Raising a lower bound for paired electrons, a few operators at a time: 6 electrons in 6 orbitals of gallane with its Ga–H2, Ga–H3 and Ga–H4 bonds stretched to 2.45 Å

Gallane (GaH₃, SMILES [GaH3]), with its Ga–H2, Ga–H3 and Ga–H4 bonds stretched from 1.57 to 2.45 Å. We keep 6 electrons in 6 delocalized RHF/def2-SVP orbitals, named by their main parts, and freeze the other 28. Filled in the mean field: 1 = σ(Ga–H2) + σ(Ga–H3) + σ(Ga–H4), 2 = σ(Ga–H2) − σ(Ga–H3) − σ(Ga–H4), 3 = σ(Ga–H3) − σ(Ga–H4). Empty: 4 = s(Ga) − s(H2) − s(H3) − s(H4), 5 = σ*(Ga–H3) − σ*(Ga–H4), 6 = σ*(Ga–H3) + σ*(Ga–H4).

We keep only the states in which every orbital is empty or holds a pair (seniority zero), so that each orbital is a pseudospin. Let b_p remove the pair from orbital p, and n_p = b_p†b_p. Operators on different orbitals commute, b_p b_p = 0 and b_p b_p† = 1 − n_p. Then H = Σ ε_p n_p + Σ_(p<q) [V_pq n_p n_q + K_pq (b_p†b_q + b_q†b_p)], where ε is the energy of a pair, V the repulsion of two pairs and K the exchange integral. It is defined by these rounded values, in millihartree, and any others are zero.
ε1 = −3101, ε2 = −2592, ε3 = −2592, ε4 = −2494, ε5 = −2289, ε6 = −2289
V12 = 867, V13 = 867, V14 = 947, V15 = 1060, V16 = 1060, V23 = 717, V24 = 899, V25 = 863, V26 = 986, V34 = 899, V35 = 986, V36 = 863, V45 = 922, V46 = 922, V56 = 983
K12 = 64, K13 = 64, K14 = 52, K15 = 40, K16 = 40, K23 = 50, K24 = 81, K25 = 20, K26 = 60, K34 = 81, K35 = 60, K36 = 20, K45 = 74, K46 = 74, K56 = 22

E₀ is the lowest energy of this H for 3 pairs. Leaving out states can only raise the energy, so a lower bound for this H is not one for the whole active space. ⟨H⟩ is linear in the moments, the expectation values of normal-ordered products. As H is real, we can take the state to be real, so that a product and its adjoint have the same moment. Minimizing ⟨H⟩ over all values of the moments that meet a chosen set of necessary conditions is a semidefinite program, and gives a lower bound (the moment or sum-of-squares hierarchy, or bootstrap).

The conditions that we impose are:
- Products of occupations have the moments of some probability distribution over determinants with 3 pairs. Any other moment has the box bounds ±0.5.
- The square O†O has ⟨O†O⟩ ≥ 0 for every real combination O of the operators in a chosen basis, so that their moment matrix ⟨A†B⟩ is positive semidefinite. The basis can hold products of b, b† and n on up to two orbitals. The matrix has a block for each change in the number of pairs: b (with nb), b† (with nb†), b†b (with 1, n and nn), bb and b†b†. A moment enters the program when it first appears in H or in a condition, so a larger basis can bring new unknowns. So we test a candidate on the known part of its matrix, leaving out the operators whose products with it are new moments.

This H is small enough to diagonalize, so we do that first. To make a trial state, we take the main kets of the exact lowest state, and optimize and round their amplitudes. This trial state, which we don't normalize, gives an upper bound. Its kets list the orbitals that hold a pair.
ψ = 100|1 2 3⟩ − 17|1 2 4⟩ − 17|1 3 4⟩ − 7|1 2 5⟩ − 7|1 3 6⟩ − 4|2 3 4⟩ − 3|2 3 5⟩ − 3|2 3 6⟩ + 2|1 4 5⟩ + 2|1 4 6⟩ + |2 4 5⟩ + |3 4 6⟩
Its energy is U ≈ −5874.172, and its correlation energy, counted from its first ket, is 40. The orbitals hold 1.99, 1.94, 1.94, 0.11, 0.01 and 0.01 electrons. By the gap we mean U minus the lower bound, and by a gain or loss a rise or fall of the lower bound. We also use E₀ to judge our progress and decide when to stop.

We start with these operators in the basis:
Block b: b1, b2, b3, b4, b5, b6
Block b†: b1†, b2†, b3†, b4†, b5†, b6†
The bound is then −5877.23.

At each step we look for single operators or small groups that would rule out the current minimizer, and shortlist them, mainly by cheap estimates that use ψ. We try each candidate by solving again, and keep the one that raises the bound most per operator. Those that we show or work through are picked afterwards: the winner, and a sample that favours large gains and violations. Choices are made before rounding, and ties or very near ties are broken arbitrarily. Gains, losses and computed bounds follow from the rounded gaps, so a very small gain or loss shows as zero. Moments, matrix entries, weights and other diagnostics are each rounded from unrounded values, so they can disagree in the last digits, or show as zero when small. Numbers are computed in floating point unless they are called proved. Proved bounds are rounded outwards, and the windows between them come from the printed numbers, as do percentages. By the minimizer we mean the optimal moments, taken near their analytic centre if they aren't unique.

The dual solution is a certificate: it writes ⟨H⟩ as the bound plus nonnegative terms, such as weighted squares. A term's slack is its value in ψ, so the slacks add up to the gap and show where the bound, or ψ, falls short. In a tight certificate, an operator's square can therefore have a large weight only if the operator nearly annihilates ψ. A certificate's split into squares isn't unique, so squares that we quote in different places can come from different splits. If a square averages to −v at the minimizer, forcing it up to zero should raise the bound by about kv²/2, where k is its stiffness. A new operator often gains more than that, since it allows other squares too. One extra solve gives the stiffness of every square: 1/k = gᵀ(∇²Φ)⁻¹g, where g is the gradient of that average with respect to the independent moments, and Φ = −μ Σ log det is the interior-point solver's barrier, summed over the blocks and scalar inequalities, at the central path's point with μ = gap/200.

Step 1. The gap is 3.06. We try 16 candidates, and show 10.
Terms with most slack, taking at most one from each block: 123⟨n1n2n5⟩ has 0.6; 123⟨n1n3n6⟩ has 0.6; the square of b1† + 0.64 b2† + 0.64 b3† + 0.26 b4† + … with weight 300 has 0.5.
(a) The minimizer has ⟨b1†b2⟩ = 0.0112 (0.0085 in ψ; coefficient 128 in ⟨H⟩, counting every term with this moment), ⟨n2⟩ = 0.9659 and ⟨n1n2⟩ = 0.9659. For O = n2b1† − 0.3 b2†,
⟨O†O⟩ = [⟨n2⟩ − ⟨n1n2⟩] + 0.09[1 − ⟨n2⟩] − 0.6⟨b1†b2⟩ = 0.0000 + 0.0031 − 0.0067 = −0.0036, against 0.0011 in ψ.
Adding n2b1† would bring in 4 new moments, and give the enlarged matrix the lowest eigenvalue −0.0047, whose eigenvector's square has stiffness 34000, which suggests a gain of 0.38. It gains 0.23.
(b) The minimizer has ⟨n4n5⟩ = 0.0101 (0.000 in ψ), ⟨n4⟩ = 0.054, ⟨n5⟩ = 0.0101 and ⟨b4†b5⟩ = 0.016. For O = b5 − 0.8 n4b5 − 0.3 b4,
⟨O†O⟩ = ⟨n5⟩ + 0.64⟨n4n5⟩ + 0.09⟨n4⟩ − 1.6⟨n4n5⟩ − 0.6⟨b4†b5⟩ = 0.0101 + 0.0065 + 0.0049 − 0.0162 − 0.0096 = −0.0043, against 0.0032 in ψ.
Adding n4b5 would bring in 4 new moments, and give eigenvalue −0.0026 and stiffness 140000, so we expect 0.47. It gains 0.47.
(c) The minimizer has ⟨n4n6⟩ = 0.0101 (0.000 in ψ), ⟨n6⟩ = 0.0101 and ⟨b4†b6⟩ = 0.016. For O = b6 − 0.8 n4b6 − 0.3 b4,
⟨O†O⟩ = ⟨n6⟩ + 0.64⟨n4n6⟩ + 0.09⟨n4⟩ − 1.6⟨n4n6⟩ − 0.6⟨b4†b6⟩ = 0.0101 + 0.0065 + 0.0049 − 0.0162 − 0.0096 = −0.0043, against 0.0032 in ψ.
Adding n4b6 would bring in 4 new moments, and give eigenvalue −0.0026 and stiffness 140000, so we expect 0.47. It gains 0.47.
Gains from other candidates: n4 and b4†b5 → 0.47; n4, b4†b5 and n4n5 → 0.51; n3b1† → 0.23; n2b3† → 0.02; n2b3† and n3b2† → 0.64; n4b6† and n6b4† → 0.51; n6b4† → 0.03.
We keep n4b5.

Step 2. The gap is 2.592. We try 24 candidates, and show 9.
The off-diagonal moments that lower the minimizer's energy most, relative to ψ, are ⟨b2†b6⟩ = −0.088 (−0.069 in ψ; coefficient 120 in ⟨H⟩), ⟨b3†b5⟩ = −0.081 (−0.069 in ψ; coefficient 120 in ⟨H⟩), ⟨b1†b6⟩ = −0.044 (−0.030 in ψ; coefficient 80 in ⟨H⟩) and ⟨b1†b5⟩ = −0.044 (−0.030 in ψ; coefficient 80 in ⟨H⟩).
The minimizer has ⟨n4b3†b5⟩ = −0.044 (0.00 in ψ; coefficient 0 in ⟨H⟩), ⟨n3⟩ = 0.97, ⟨n4⟩ = 0.0547, ⟨n3n4⟩ = 0.0257, ⟨n4n5⟩ = 0.0059 and ⟨b3†b4⟩ = −0.156. For O = n4b5 + 0.9 b4 − 0.8 n3b4 + 0.2 b3,
⟨O†O⟩ = ⟨n4n5⟩ + 0.81⟨n4⟩ + 0.64⟨n3n4⟩ + 0.04⟨n3⟩ + 0.4⟨n4b3†b5⟩ − 1.44⟨n3n4⟩ + 0.36⟨b3†b4⟩ = 0.1055 (diagonal) − 0.1108 (cross terms) = −0.0053, against 0.0029 in ψ.
Adding n3b4 would bring in 4 new moments, and give eigenvalue −0.0022 and stiffness 51000, so we expect 0.12. It gains 0.156.
Other candidates:
add | lowest eigenvector of the enlarged matrix | eigenvalue −v | eigenvector's square in ψ | k | kv²/2 | gain
b2†b5, n2n4 | 0.8 b2†b5 − 0.7 n2n4 | −0.032 | 0.016 | 950 | 0.49 | 0.385
n4, b4†b6 | b4†b6 − 0.3 n4 | −0.0047 | 0.0028 | 50000 | 0.55 | 0.409
n4, b4†b6, n4n6 | 0.9 b4†b6 − 0.3 n4 + 0.2 n4n6 | −0.0052 | 0.0028 | 40000 | 0.54 | 0.447
n4b2 | 0.7 n4b2 − 0.5 n4b5 − 0.5 b5 + 0.1 b4 + … | −0.047 | 0.020 | 470 | 0.52 | 0.385
n3b1† | 0.9 n3b1† + 0.4 b1† − 0.4 b3† | −0.0043 | 0.0016 | 34000 | 0.31 | 0.220
n4b5† | 0.6 n4b5† − 0.5 b2† + 0.5 b3† + 0.4 b1† + … | −0.048 | 0.021 | 680 | 0.78 | 0.711
n4b6†, n6b4† | 0.9 n6b4† − 0.3 n4b6† + … | −0.0056 | 0.0032 | 33000 | 0.52 | 0.447
b2b4, b4b5 | 0.8 b4b5 − 0.7 b2b4 | −0.032 | 0.016 | 950 | 0.49 | 0.385
We keep n4b5†.

Step 3. The gap is 1.881. We try 18 candidates, and show 9.
(a) The minimizer has ⟨n4n6⟩ = 0.0096 (0.000 in ψ), ⟨n4⟩ = 0.055, ⟨n6⟩ = 0.0096 and ⟨b4†b6⟩ = 0.016. For O = b6 − 0.8 n4b6 − 0.3 b4,
⟨O†O⟩ = ⟨n6⟩ + 0.64⟨n4n6⟩ + 0.09⟨n4⟩ − 1.6⟨n4n6⟩ − 0.6⟨b4†b6⟩ = 0.0096 + 0.0061 + 0.0050 − 0.0154 − 0.0096 = −0.0043, against 0.0032 in ψ.
Adding n4b6 would bring in the new moments ⟨n4b1†b6⟩, ⟨n4b2†b6⟩ and ⟨n4b3†b6⟩, and give eigenvalue −0.0028 and stiffness 140000, so we expect 0.55. It gains 0.409.
(b) The minimizer has ⟨n4b3†b5⟩ = −0.00715 (−0.004 in ψ; coefficient 0 in ⟨H⟩), ⟨n3n4⟩ = 0.0279 and ⟨n4n5⟩ = 0.00161. For O = n4b5 + 0.25 n4b3,
⟨O†O⟩ = ⟨n4n5⟩ + 0.0625⟨n3n4⟩ + 0.5⟨n4b3†b5⟩ = 0.00161 + 0.00174 − 0.00358 = −0.00023, against 0.00048 in ψ.
Adding n4b3 would bring in the new moments ⟨n4b1†b3⟩, ⟨n4b2†b3⟩ and ⟨n4b3†b6⟩, and give eigenvalue −0.00025 and stiffness 37000, so we expect 0.001. It gains 0.001.
Gains from other candidates: n4, b4†b5 and b4†b6 → 0.409; n4 and b4†b6 → 0.296; n4, b4†b6 and n6 → 0.315; n1b5 → 0.023; n2b1† → 0.061; n4b6† and n6b4† → 0.327; b1†b4† and b4†b5† → 0.024.
We keep n4b6.

Step 4. The gap is 1.472. We try 20 candidates, and show 8.
Terms with most slack: the square of b2† − 0.76 b3† + 0.69 b1† + 0.11 b6† + … with weight 136 has 0.35; the square of b4 + 0.8 b5 + 0.48 b6 + 0.47 n4b6 + … with weight 94 has 0.29; 26⟨n1n3n6⟩ has 0.12.
(a) The minimizer has ⟨n4b3†b6⟩ = 0.027 (−0.003 in ψ; coefficient 0 in ⟨H⟩), ⟨n3n4⟩ = 0.026 and ⟨n4n6⟩ = 0.004. For O = n4b6 − 0.7 n4b3,
⟨O†O⟩ = ⟨n4n6⟩ + 0.49⟨n3n4⟩ − 1.4⟨n4b3†b6⟩ = 0.004 + 0.013 − 0.038 = −0.021, against 0.019 in ψ.
Adding n4b3 would bring in the new moments ⟨n4b1†b3⟩ and ⟨n4b2†b3⟩, and give eigenvalue −0.024 and stiffness 730, so we expect 0.21. It gains 0.273.
(b) The minimizer has ⟨n4b1†b6⟩ = −0.051 (0.00 in ψ; coefficient 0 in ⟨H⟩), ⟨n1⟩ = 0.995 and ⟨n4⟩ = 0.06. For O = b1† + 0.6 n4b6†,
⟨O†O⟩ = [1 − ⟨n1⟩] + 0.36[⟨n4⟩ − ⟨n4n6⟩] + 1.2⟨n4b1†b6⟩ = 0.005 + 0.020 − 0.061 = −0.036, against 0.022 in ψ.
Adding n4b6† would give eigenvalue −0.039 and stiffness 640, so we expect 0.49. It gains 0.296.
Gains from other candidates: b1†b4 and b6†b4 → 0.207; b1†b6 and n4 → 0.153; n3b4 → 0.127; n4b1 → 0.185; n2b1† → 0.000; b1b4 and b4b6 → 0.183.
We keep n4b6†. The new certificate has n4b6† in the square of b3† − 0.44 b1† + 0.21 b2† − 0.03 n4b6† + …, with weight 193.

Step 5. The gap is 1.176. We try 21 candidates, and show 7.
Off the diagonal, the energy is lowered most by ⟨b1†b5⟩ = −0.038 (−0.030 in ψ; coefficient 80 in ⟨H⟩), ⟨b1†b6⟩ = −0.038 (−0.030 in ψ; coefficient 80 in ⟨H⟩), ⟨b2†b6⟩ = −0.073 (−0.069 in ψ; coefficient 120 in ⟨H⟩) and ⟨b3†b5⟩ = −0.073 (−0.069 in ψ; coefficient 120 in ⟨H⟩).
Gains from some candidates: b6†b5, n6 and n5n6 → 0.056; n5b6 → 0.022; n6b5 → 0.022; n2b1† → 0.000; n3b1† → 0.000; n4b1† → 0.046; b2b4, b4b5 and b4b6 → 0.008.
A larger group can help where its members can't. So when progress is slow, we may also add many of a block's operators at once, and repeatedly drop those that the certificate needs least. Of the groups along the way that are small enough for one step (never over 14) and keep over 15% of the gain that the pruning starts with, we take the one that gains most per operator. Blocks that lack fewer than four operators are left out. A dash means that the operators added gain too little to be worth pruning, or that pruning left no such group. In block b†b the pruning starts from only 40 of the missing operators.
block | missing operators | gain from all | group left by pruning | its gain | per operator
b†b | 52 | 0.973 | – | – | –
b | 28 | 0.923 | n1b2, n1b3, n2b1, n2b3, n3b1, n3b2, n4b1, n4b2, n4b3 | 0.581 | 0.065
b† | 28 | 0.931 | n2b4†, n4b2†, n5b2†, n2b6†, n3b4†, n3b5†, n5b4†, n6b4†, n5b6† | 0.569 | 0.063
bb | 15 | 0.015 | – | – | –
b†b† | 15 | 0.044 | – | – | –
We keep n1b2, n1b3, n2b1, n2b3, n3b1, n3b2, n4b1, n4b2 and n4b3.

Step 6. The gap is 0.595. We try 29 candidates, and show 8.
Terms with most slack: the square of b5 − b6 − 0.99 n4b5 + 0.99 n4b6 + … with weight 29 has 0.11; the square of b1† + 0.36 b2† + 0.36 b3† + 0.16 b4† + … with weight 242 has 0.09.
(a) The minimizer has ⟨n2n5⟩ = 0.0009 (0.006 in ψ), ⟨n3⟩ = 0.97, ⟨n5⟩ = 0.007, ⟨b3†b5⟩ = −0.07 and ⟨n2b3†b5⟩ = −0.067. For O = n2b5 + 0.5 b5 + 0.1 b3,
⟨O†O⟩ = ⟨n2n5⟩ + 0.25⟨n5⟩ + 0.01⟨n3⟩ + ⟨n2n5⟩ + 0.2⟨n2b3†b5⟩ + 0.1⟨b3†b5⟩ = 0.0009 + 0.0018 + 0.0097 + 0.0009 − 0.0134 − 0.0070 = −0.0071, against 0.0021 in ψ.
Adding n2b5 would bring in 5 new moments, and give eigenvalue −0.0085 and stiffness 4800, so we expect 0.17. It gains 0.080.
(b) The minimizer has ⟨n2b1†b6⟩ = −0.0362 (−0.028 in ψ; coefficient 0 in ⟨H⟩), ⟨n1n2⟩ = 0.97 and ⟨n2n6⟩ = 0.00090. For O = n2b6 + 0.04 n2b1,
⟨O†O⟩ = ⟨n2n6⟩ + 0.0016⟨n1n2⟩ + 0.08⟨n2b1†b6⟩ = 0.00090 + 0.00155 − 0.00290 = −0.00045, against 0.00014 in ψ.
Adding n2b6 would bring in 5 new moments, and give eigenvalue −0.00075 and stiffness 21000, so we expect 0.006. It gains 0.011.
(c) The minimizer has ⟨n3n6⟩ = 0.0009 (0.006 in ψ), ⟨n2⟩ = 0.97, ⟨n6⟩ = 0.007, ⟨b2†b6⟩ = −0.07 and ⟨n3b2†b6⟩ = −0.067. For O = n3b6 + 0.5 b6 + 0.1 b2,
⟨O†O⟩ = ⟨n3n6⟩ + 0.25⟨n6⟩ + 0.01⟨n2⟩ + ⟨n3n6⟩ + 0.2⟨n3b2†b6⟩ + 0.1⟨b2†b6⟩ = 0.0009 + 0.0018 + 0.0097 + 0.0009 − 0.0134 − 0.0070 = −0.0071, against 0.0021 in ψ.
Adding n3b6 would bring in 5 new moments, and give eigenvalue −0.0085 and stiffness 4800, so we expect 0.17. It gains 0.080.
Gains from other candidates: b5†b3, n1n5 and n2n5 → 0.065; n3b5 → 0.011; n6b5 → 0.007; n4b3† → 0.021; b1b3, b2b3 and b3b6 → 0.080.
We keep n2b5. To see why n2b5 and n2b3 go together, note that n2b5|1 2 5⟩ = n2b3|1 2 3⟩. These kets have amplitudes −7 and 100 in ψ, so they cancel in n2b5 + 0.07 n2b3. Its square averages to 0.00090 in ψ, against 0.0055 for n2b5 alone. The new certificate has n2b5 in the square of n2b5 − 0.31 b5 + 0.09 n2b3 + 0.05 n2b1 + …, with weight 138.

Step 7. The gap is 0.515. We try 30 candidates, and show 10.
Slack in each block or other part of the certificate, leaving out any that rounds to zero: determinants 0.01, b 0.41, b† 0.10.
add | eigenvector | −v | in ψ | k | kv²/2 | gain
b2†b4, b3†b4, n2n3 | 0.7 b3†b4 + 0.7 b2†b4 + 0.2 n2n3 | −0.0051 | 0.00079 | 8500 | 0.11 | 0.075
n1b4 | 0.8 n1b4 + 0.5 b4 − 0.2 n4b3 − 0.2 n4b2 + … | −0.0017 | 0.00025 | 13000 | 0.019 | 0.021
n3b6 | 0.8 n3b6 + 0.5 b6 + 0.06 n3b2 + 0.04 b2 + … | −0.0016 | 0.00017 | 23000 | 0.029 | 0.036
n1b3†, n2b3†, n4b2† | 0.7 n4b2† + 0.5 n1b3† + 0.4 b3† + 0.3 n2b3† + … | −0.010 | 0.0005 | 2200 | 0.11 | 0.135
n1b3†, n4b2† | 0.7 n4b2† + 0.5 n1b3† + 0.4 b3† + 0.3 b4† + … | −0.0089 | 0.00046 | 2600 | 0.10 | 0.116
n3b2† | 0.7 b1† − 0.6 n3b2† + 0.2 b2† + 0.2 b3† + … | −0.00070 | 0.00020 | 3700 | 0.001 | 0.013
n4b2† | 0.7 n4b2† + 0.7 b3† + 0.2 b4† + 0.2 b1† + … | −0.0058 | 0.00025 | 8400 | 0.14 | 0.091
n4b2†, n4b3† | 0.6 n4b3† + 0.6 n4b2† + 0.3 b3† + 0.3 b2† + … | −0.0093 | 0.00047 | 3200 | 0.14 | 0.095
n4b3† | 0.7 n4b3† + 0.7 b2† + 0.2 b4† − 0.06 b1† + … | −0.0059 | 0.00029 | 8100 | 0.14 | 0.086
b2†b4†, b3†b4†, b4†b6† | 0.8 b2†b4† − 0.6 b3†b4† + 0.06 b4†b6† | −0.0037 | 0.0014 | 19000 | 0.13 | 0.057
We keep n4b2†. Note that n4b2†|1 3 4⟩ = b4†|1 2 3⟩. These kets have amplitudes −17 and 100 in ψ, so they cancel in n4b2† + 0.17 b4†. Its square averages to 0.00061 in ψ, against 0.028 for n4b2† alone. The new certificate has n4b2† in the square of n4b2† − 0.52 b2† + 0.38 b3† + 0.15 b4† + …, with weight 34.

Step 8. The gap is 0.424. We try 30 candidates, and show 11.
(a) The minimizer has ⟨n3b1†b6⟩ = −0.037 (−0.030 in ψ; coefficient 0 in ⟨H⟩) and ⟨n3n6⟩ = 0.0051 (0.0055 in ψ). For A = n3n6, B = n1n6 and C = b6†b1,
⟨A†A⟩ = ⟨n3n6⟩ = 0.00514
⟨A†B⟩ = ⟨n1n3n6⟩ = 0.00457, ⟨B†B⟩ = ⟨n1n6⟩ = 0.0046
⟨A†C⟩ = ⟨n3b1†b6⟩ = −0.037, ⟨B†C⟩ = 0, ⟨C†C⟩ = ⟨n1⟩ − ⟨n1n6⟩ = 0.99
So O = A − 0.9B + 0.04C has ⟨O†O⟩ = −0.00074, against 0.00050 in ψ.
Adding b6†b1, n1n6 and n3n6 would give eigenvalue −0.00042 and stiffness 330000, so we expect 0.029. They gain 0.026.
(b) The minimizer has ⟨n3b1†b6⟩ = −0.037 (−0.030 in ψ; coefficient 0 in ⟨H⟩) and ⟨n3b1†b5⟩ = −0.034 (−0.028 in ψ; coefficient 0 in ⟨H⟩). For A = n3b1†, B = n4b2†, C = b6† and D = b5†,
⟨A†A⟩ = ⟨n3⟩ − ⟨n1n3⟩ = 0.0026
⟨A†B⟩ = ⟨n3n4b1†b2⟩ = 0.0066, ⟨B†B⟩ = ⟨n4⟩ − ⟨n2n4⟩ = 0.027
⟨A†C⟩ = ⟨n3b1†b6⟩ = −0.037, ⟨B†C⟩ = ⟨n4b2†b6⟩ = −0.004, ⟨C†C⟩ = 1 − ⟨n6⟩ = 0.99
⟨A†D⟩ = ⟨n3b1†b5⟩ = −0.034, ⟨B†D⟩ = ⟨n4b2†b5⟩ = −0.004, ⟨C†D⟩ = ⟨b5†b6⟩ = 0.00, ⟨D†D⟩ = 1 − ⟨n5⟩ = 0.99
So O = A − 0.2B + 0.04C + 0.03D has ⟨O†O⟩ = −0.0014, against 0.00038 in ψ.
Adding n3b1† would give eigenvalue −0.0024 and stiffness 15000, so we expect 0.043. It gains 0.068.
Gains from other candidates: b5†b3 and n1n5 → 0.022; n1b5 → 0.037; n1b6 → 0.011; n2b4 → 0.004; n2b1†, n3b1† and n2b3† → 0.085; n1b3† → 0.025; n3b4† → 0.004; n4b3† → 0.004; b1b3 and b1b5 → 0.023.
We keep n3b1†. The new certificate has n3b1† in the square of b1† + 0.49 n3b1† − 0.25 b3† − 0.1 n4b2† + …, with weight 53.

Step 9. The gap is 0.356. We try 31 candidates, and show 6.
Terms with most slack: the square of b6 + 0.97 b5 − 0.37 b4 + 0.13 n4b3 + … with weight 209 has 0.14; the square of b1† + 0.33 b3† + 0.32 b2† + 0.16 b4† + … with weight 241 has 0.07.
add | eigenvector | −v | in ψ | k | kv²/2 | gain
n1b4 | 0.8 b4 − 0.5 n1b4 + 0.2 b2 − 0.2 n1b2 + … | −0.00021 | 0.000072 | 130000 | 0.003 | 0.020
n2b1†, n4b3† | 0.6 n2b1† + 0.6 n4b3† + 0.3 b1† + 0.3 n3b1† + … | −0.0027 | 0.00023 | 2100 | 0.008 | 0.038
n1b3† | 0.7 b2† + 0.6 n1b3† − 0.2 n4b2† + 0.2 b4† + … | −0.00045 | 0.00026 | 13000 | 0.001 | 0.005
n4b1† | 0.8 n4b1† + 0.5 b3† + 0.2 b1† + 0.2 n3b1† + … | −0.0014 | 0.00026 | 6000 | 0.006 | 0.007
n3b4† | 0.8 b1† − 0.4 b3† − 0.4 b2† − 0.2 n3b4† + … | −0.00012 | 0.00028 | 570000 | 0.004 | 0.006
b1b3, b2b3, b3b4 | b3b4 + 0.2 b2b3 + 0.04 b1b3 | −0.00067 | 0.00019 | 45000 | 0.010 | 0.008
We keep n1b4. Note that n1b4|1 3 4⟩ = n1b2|1 2 3⟩. These kets have amplitudes −17 and 100 in ψ, so they cancel in n1b4 + 0.17 n1b2. Its square averages to 0.028 in ψ, against 0.055 for n1b4 alone. The new certificate has n1b4 in the square of n1b4 − 0.48 b4 + 0.24 n1b2 − 0.24 n4b2 + …, with weight 323.

Step 10. The gap is 0.336. We try 31 candidates, and show 7.
add | eigenvector | −v | in ψ | k | kv²/2 | gain
n3b4 | 0.8 n3b4 + 0.4 b4 + 0.3 n1b4 + 0.1 n3b2 + … | −0.00091 | 0.00016 | 44000 | 0.018 | 0.023
n2b1†, n4b3† | 0.6 n4b3† + 0.6 n2b1† + 0.4 b1† + 0.3 n3b1† + … | −0.0025 | 0.00027 | 1900 | 0.006 | 0.024
n4b1† | 0.7 n4b1† + 0.6 b3† + 0.2 b4† + 0.1 b2† + … | −0.0012 | 0.00022 | 5500 | 0.004 | 0.005
n2b5† | 0.8 b3† + 0.3 n4b2† + 0.3 b2† − 0.09 n2b5† + … | −0.00012 | 0.00027 | 990000 | 0.007 | 0.009
n3b4† | 0.8 b1† − 0.4 b3† − 0.4 b2† − 0.2 n3b4† + … | −0.00012 | 0.00028 | 610000 | 0.004 | 0.008
n4b3† | 0.6 n4b3† + 0.5 b1† + 0.5 n3b1† − 0.2 b3† + … | −0.0016 | 0.00020 | 2800 | 0.004 | 0.009
b3†b4†, b4†b5† | b3†b4† + 0.07 b4†b5† | −0.00014 | 0.000026 | 370000 | 0.004 | 0.004
We keep n3b4. Note that n3b4|1 3 4⟩ = n3b2|1 2 3⟩. These kets have amplitudes −17 and 100 in ψ, so they cancel in n3b4 + 0.17 n3b2. Its square averages to 0.0016 in ψ, against 0.029 for n3b4 alone. The new certificate has n3b4 in the square of n3b4 − 0.32 b4 + 0.28 n1b4 + 0.17 n3b2 + …, with weight 98.

With 18 operators added, the bound is −5874.485 and the gap is 0.313. We stop here, because little is left to gain in this way.

Gains from completing one block: b†b → 0.110; b → 0.088; b† → 0.110; bb → 0.035; b†b† → 0.025.
Putting every allowed operator into the basis would leave a gap of 0.203.

The sum-of-squares certificate for the conditions that we chose, rounded to rational numbers and verified in exact arithmetic, proves E₀ ≥ −5874.486. These are some of its main squares:
weight | operator | slack
463 | b5 − 0.38 n4b5 + 0.15 b4 + 0.11 b3 + … | 0.051
308 | b6 + 0.13 b4 + 0.09 b2 + 0.05 b1 + … | 0.043
267 | b1† + 0.51 b3† + 0.23 b2† + 0.16 b4† + … | 0.070
193 | b4 + 0.29 b2 − 0.24 n1b4 + 0.21 b3 + … | 0.025
128 | n1b4 − 0.39 n4b2 + 0.36 n1b2 + 0.16 n3b4 + … | 0.017
118 | n4b2† − 0.93 b2† + 0.1 b3† + 0.07 n4b6† + … | 0.004
Note that b5|1 2 5⟩ = b3|1 2 3⟩. These kets have amplitudes −7 and 100 in ψ, so they cancel in b5 + 0.07 b3. Its square averages to 0.0010 in ψ, against 0.0059 for b5 alone.

With the trial state, we have proved −5874.486 ≤ E₀ ≤ −5874.172, a window of 0.314, or 0.79% of ψ's correlation energy. Our earlier diagonalization gave E₀ ≈ −5874.375, so the lower bound is off by 0.111 and the upper by 0.203.